Two-electron density-matrix bounds for AlO₂, (11e, 10o)

The model geometry is linear, with these bond lengths in Å: each Al–O 1.65. H is the Coulomb Hamiltonian of 11 electrons in the 10 natural orbitals of a ²B₂g CASSCF/cc-pVTZ solution, with 9 inner orbitals (4 ag, 3 b₁u, 1 b₂u, 1 b₃u) kept full. This finite model is defined by its integrals in double precision, and its lower bounds say nothing about the continuum.

Orbitals (D2h labels; main atomic weights; outer means beyond the valence shells):
1 (b₂u): π(Al–O); O 2p 81%, Al 3p 18%
2 (ag): σ(Al–O); O 2p 74%, Al 3s 24%
3 (b₃g): nonbonding π; O 2p 98%
4 (b₁u): σ(Al–O); O 2p 88%, Al 3p 9%
5 (b₃u): π(Al–O); O 2p 76%, Al 3p 23%
6 (b₂g): nonbonding π; O 2p 99%
7 (b₃u): π*(Al–O); Al 3p 72%, O 2p 23%
8 (ag): σ*(Al–O); Al 3s 64%, O 2p 20%, non-valence 11%
9 (b₂u): π*(Al–O); Al 3p 73%, O 2p 17%, non-valence 10%
10 (b₁u): partly outer Al pσ

The determinant Φ with occupations |2222210000⟩ and unpaired spins up lies at −391.5842 hartree. E is H's lowest doublet eigenvalue, in millihartree (mEh) from there, and −E will be called the correlation energy. How closely does each positivity condition bound E, and what does it forbid?

Energy bounds are rounded outwards (lower ones down, upper ones up). The gaps and percentages that follow come from the printed numbers, and are rounded down where marked ≥.

⟨H⟩ is linear in the one- and two-electron density matrices (the moments), so its minimum under conditions that every state obeys is a lower bound, here certified in interval arithmetic. The minimizing moments are called the optimum. With annihilators a, occupations n = a†a and their total N, ⟨B†B⟩ ≥ 0 for any linear combination B of monomials aa (D), a†a† (Q) or a†a (G). For aaa (T1) or a†aa (T2), the three-electron terms cancel in ⟨B†B + BB†⟩ ≥ 0. With S_z = S = 1/2, the sum rules are ⟨X(N↑ − 6)⟩ = ⟨X(N↓ − 5)⟩ = ⟨XS₊⟩ = 0 for X = 1 or a†a. They fix 15 ↑↑, 30 ↑↓ and 10 ↓↓ electron pairs, and 6, 20 and 10 hole pairs. The 1,048 distinct moments fill blocks of these sizes.
operators | Ag | B₁g | B₂g | B₃g | Au | B₁u | B₂u | B₃u
D, Q, ΔS_z = 0 | 18 | 10 | 12 | 12 | 8 | 16 | 12 | 12
D, Q, ΔS_z = ±1 | 4 | 5 | 6 | 6 | 4 | 8 | 6 | 6
G, ΔS_z = 0 | 36 | 20 | 24 | 24 | 16 | 32 | 24 | 24
G, ΔS_z = ±1 | 18 | 10 | 12 | 12 | 8 | 16 | 12 | 12
T1, ΔS_z = ±1/2 | 60 | 54 | 57 | 57 | 54 | 60 | 54 | 54
T1, ΔS_z = ±3/2 | 14 | 18 | 16 | 16 | 18 | 14 | 12 | 12
T2, ΔS_z = ±1/2 | 200 | 162 | 181 | 181 | 162 | 200 | 182 | 182
T2, ΔS_z = ±3/2 | 60 | 54 | 57 | 57 | 54 | 60 | 54 | 54

H couples Φ by V = 182 mEh to a function with occupations |2222111000⟩ that lies Δ = 700 above it, so those two alone reach about Δ/2 − √(V² + Δ²/4) = −44. Full CI (3,460 ²B₂g functions) gives a state Ψ with the leading weights |2222210000⟩ 0.861, |2222111000⟩ 0.037, |2221120100⟩ 0.018, |2212120010⟩ 0.017, |2222012000⟩ 0.0071, |2122111100⟩ 0.0065 and occupations 1.980, 1.969, 1.966, 1.950, 1.886, 1.036, 0.077, 0.065, 0.053, 0.018. Another doublet lies only about 11 mEh higher, so an optimum may resemble a mixture of states more than Ψ. Ψ proves E ≤ −192.65 and is numerically exact, so a lower bound's gap to that is its own slack. Among cheaper upper bounds, CISD (92 functions) gives −170, CISDT (499 functions) gives −183.9 and CISDTQ (1,477 functions) gives −191.50, with excitations counted by orbital occupations.

In the ladder, Pauli caps each spin orbital at one electron. An eigenvalue is the least value of a condition's mean square over B with coefficients of norm 1, and the last column has those below −10⁻⁵ of the next two conditions, at each optimum.
conditions | E ≥ | gap | gap over −E | seconds | eigenvalues
D | −16043 | 15850.35 | 8228% | 1.3 | Q −4.5, G −25
D+Pauli | −14087 | 13894.35 | 7212% | 1.6 | Q −1.0, G −8.7
DQ | −2914 | 2721.35 | 1413% | 1.6 | G −3.2, T1 −0.50
DG | −251.0 | 58.35 | 30% | 1.8 | Q −0.12, T1 −0.12
DQG | −226.0 | 33.35 | 17% | 2.0 | T1 −0.024, T2 −0.021
DQG+T1 | −212.58 | 19.93 | 10% | 4.8 | T2 −0.011
DQG+T2 | −195.69 | 3.04 | 1.6% | 32 | T1 −0.0016
DQG+T1+T2 | −195.51 | 2.86 | 1.5% | 37 | –

D alone lets orbital 4 [σ(Al–O)] hold 4.81 electrons, and Pauli closes 12% of the D gap.

The D+Pauli optimum violates Q, for example on orbitals 3, 6 [nonbonding π]. For B = a†₃↑a†₆↓, B†B = (1−n₃↑)(1−n₆↓) = 1 − n₃↑ − n₆↓ + n₃↑n₆↓ has the mean 0.006 in Ψ, but −1.000 in that optimum. In all, Q closes 80% of the D+Pauli gap. Imposing this inequality alone gains next to nothing. All of Q on these 2 orbitals gives E ≥ −14060, or 0.2% of the gain from Q.

The DQ optimum violates G, for example on orbitals 7, 9 [π*(Al–O)]. For B = a†₇↓a₉↓, B†B = (1−n₇↓)n₉↓ = n₉↓ − n₇↓n₉↓ has the mean 0.024 in Ψ, but −0.699 in that optimum. In all, G closes 99% of the DQ gap. Imposing this inequality alone gives E ≥ −2893, or 0.8% of the gain from G. All of G on these 2 orbitals gives E ≥ −2882, or 1.2% of that gain.

The DG optimum violates Q, for example on orbitals 1 [π(Al–O)], 3 [nonbonding π], 5 [π(Al–O)] and 6 [nonbonding π]. Take B₁ = a†₃↓a†₆↓ and B₂ = a†₁↓a†₅↓.
rounded mean of | Ψ | DG
B₁†B₁ = (1−n₃↓)(1−n₆↓) = 1 − n₃↓ − n₆↓ + n₃↓n₆↓ | 0.007 | 0.049
B₂†B₂ = (1−n₁↓)(1−n₅↓) = 1 − n₁↓ − n₅↓ + n₁↓n₅↓ | 0.002 | 0.030
B₁†B₂ = a₆↓a₃↓a†₁↓a†₅↓ = a†₁↓a†₅↓a₆↓a₃↓ | −0.001 | −0.152
In the last column the cross term's size exceeds the Cauchy–Schwarz limit √(0.049×0.030) = 0.038. For B = B₁ + B₂, ⟨B†B⟩ = 0.049 + 0.030 − 2×0.152 = −0.225, against 0.007 in Ψ. In all, Q closes 43% of the DG gap. Imposing this 2×2 block alone gives E ≥ −250.5, or 2.0% of the gain from Q. All of Q on these 4 orbitals gives E ≥ −241.8, or 37% of that gain.

The DQG optimum violates T1, for example on orbitals 1 [π(Al–O)], 3 [nonbonding π] and 9 [π*(Al–O)]. For B = a₉↓a₃↓a₁↓ (braces are anticommutators), {B†, B} = n₁↓n₃↓n₉↓ + (1−n₁↓)(1−n₃↓)(1−n₉↓) = 1 − n₁↓ − n₃↓ − n₉↓ + n₁↓n₃↓ + n₁↓n₉↓ + n₃↓n₉↓ has the mean 0.001 in Ψ, but −0.020 in that optimum. In all, T1 closes 40% of the DQG gap. Imposing this inequality alone gives E ≥ −225.8, or 1.5% of the gain from T1. All of T1 on these 3 orbitals gives E ≥ −225.4, or 4.5% of that gain.

The DQG optimum violates T2, for example on orbitals 6 [nonbonding π] and 7, 9 [π*(Al–O)]. For B = a†₉↓a₇↓a₆↓, {B†, B} = n₆↓n₇↓(1−n₉↓) + (1−n₆↓)(1−n₇↓)n₉↓ = n₉↓ + n₆↓n₇↓ − n₆↓n₉↓ − n₇↓n₉↓ has the mean 0.014 in Ψ, but −0.011 in that optimum. In all, T2 closes 91% of the DQG gap. Imposing this inequality alone gives E ≥ −225.8, or 0.7% of the gain from T2. All of T2 on these 3 orbitals gives E ≥ −225.8, or 0.7% of that gain.

The DQG+T1 optimum violates T2, for example on orbitals 1 [π(Al–O)], 3 [nonbonding π], 5 [π(Al–O)], 6 [nonbonding π] and 7, 9 [π*(Al–O)]. Take B₁ = a†₉↓a₆↑a₅↑, B₂ = a†₁↓a₇↑a₆↑ and B₃ = a†₃↓a₇↑a₅↑.
rounded mean of | Ψ | DQG+T1
{B₁†, B₁} = n₅↑n₆↑(1−n₉↓) + (1−n₅↑)(1−n₆↑)n₉↓ = n₉↓ + n₅↑n₆↑ − n₅↑n₉↓ − n₆↑n₉↓ | 0.9248 | 0.9252
{B₂†, B₂} = (1−n₁↓)n₆↑n₇↑ + n₁↓(1−n₆↑)(1−n₇↑) | 0.0030 | 0.0035
{B₃†, B₃} = (1−n₃↓)n₅↑n₇↑ + n₃↓(1−n₅↑)(1−n₇↑) | 0.0029 | 0.0029
{B₁†, B₂} = −[n₆↑ + (1−n₆↑)]a†₁↓a†₅↑a₉↓a₇↑ = −a†₁↓a†₅↑a₉↓a₇↑ | −0.0336 | −0.0513
{B₁†, B₃} = [n₅↑ + (1−n₅↑)]a†₃↓a†₆↑a₉↓a₇↑ = a†₃↓a†₆↑a₉↓a₇↑ | 0.0317 | 0.0443
{B₂†, B₃} = −[n₇↑ + (1−n₇↑)]a†₃↓a†₆↑a₅↑a₁↓ = −a†₃↓a†₆↑a₅↑a₁↓ | −0.0012 | −0.0006
For B = B₁ + 8B₂ − 8B₃, the last column gives ⟨B†B + BB†⟩ = 0.9252 + 64×0.0035 + 64×0.0029 − 16×0.0513 − 16×0.0443 + 128×0.0006 = −0.1180, against 0.4112 in Ψ. In all, T2 closes 86% of the DQG+T1 gap. Imposing this 3×3 block alone gains next to nothing. All of T2 on these 6 orbitals gives E ≥ −212.04, or 3.2% of the gain from T2.

The optima's moments, here and above, are uncertified. In this selection, n with no arrow counts both spins, and S is an orbital's spin.
rounded mean of | Ψ | DQG+T1+T2 | DQG+T1 | DQG | DQ
n₁ | 1.980 | 1.971 | 1.942 | 1.913 | 1.161
n₂ | 1.969 | 1.966 | 1.960 | 1.954 | 1.193
n₃ | 1.966 | 1.938 | 1.865 | 1.772 | 1.014
n₄ | 1.950 | 1.947 | 1.939 | 1.941 | 1.003
n₅ | 1.886 | 1.874 | 1.864 | 1.861 | 1.204
n₆ | 1.036 | 1.080 | 1.173 | 1.297 | 1.013
n₇ | 0.077 | 0.079 | 0.086 | 0.090 | 1.222
n₈ | 0.065 | 0.069 | 0.088 | 0.082 | 1.207
n₉ | 0.053 | 0.056 | 0.061 | 0.064 | 1.162
n₁₀ | 0.018 | 0.019 | 0.021 | 0.025 | 0.822
a†₇↑a†₇↓a₅↓a₅↑ | −0.083 | −0.082 | −0.087 | −0.096 | 0.028
a†₈↑a†₈↓a₄↓a₄↑ | −0.064 | −0.067 | −0.077 | −0.073 | 0.188
a†₈↑a†₈↓a₂↓a₂↑ | −0.056 | −0.058 | −0.055 | −0.055 | −0.106
S₆·S₇ | −0.024 | −0.023 | −0.026 | −0.026 | 0.003
S₃·S₉ | −0.020 | −0.019 | −0.020 | −0.020 | 0.001

So −195.51 ≤ E ≤ −192.65. CISD provably holds at least 170/226.0 ≥ 75.2% of the correlation energy by DQG, and 170/195.51 ≥ 86.9% by DQG+T1+T2.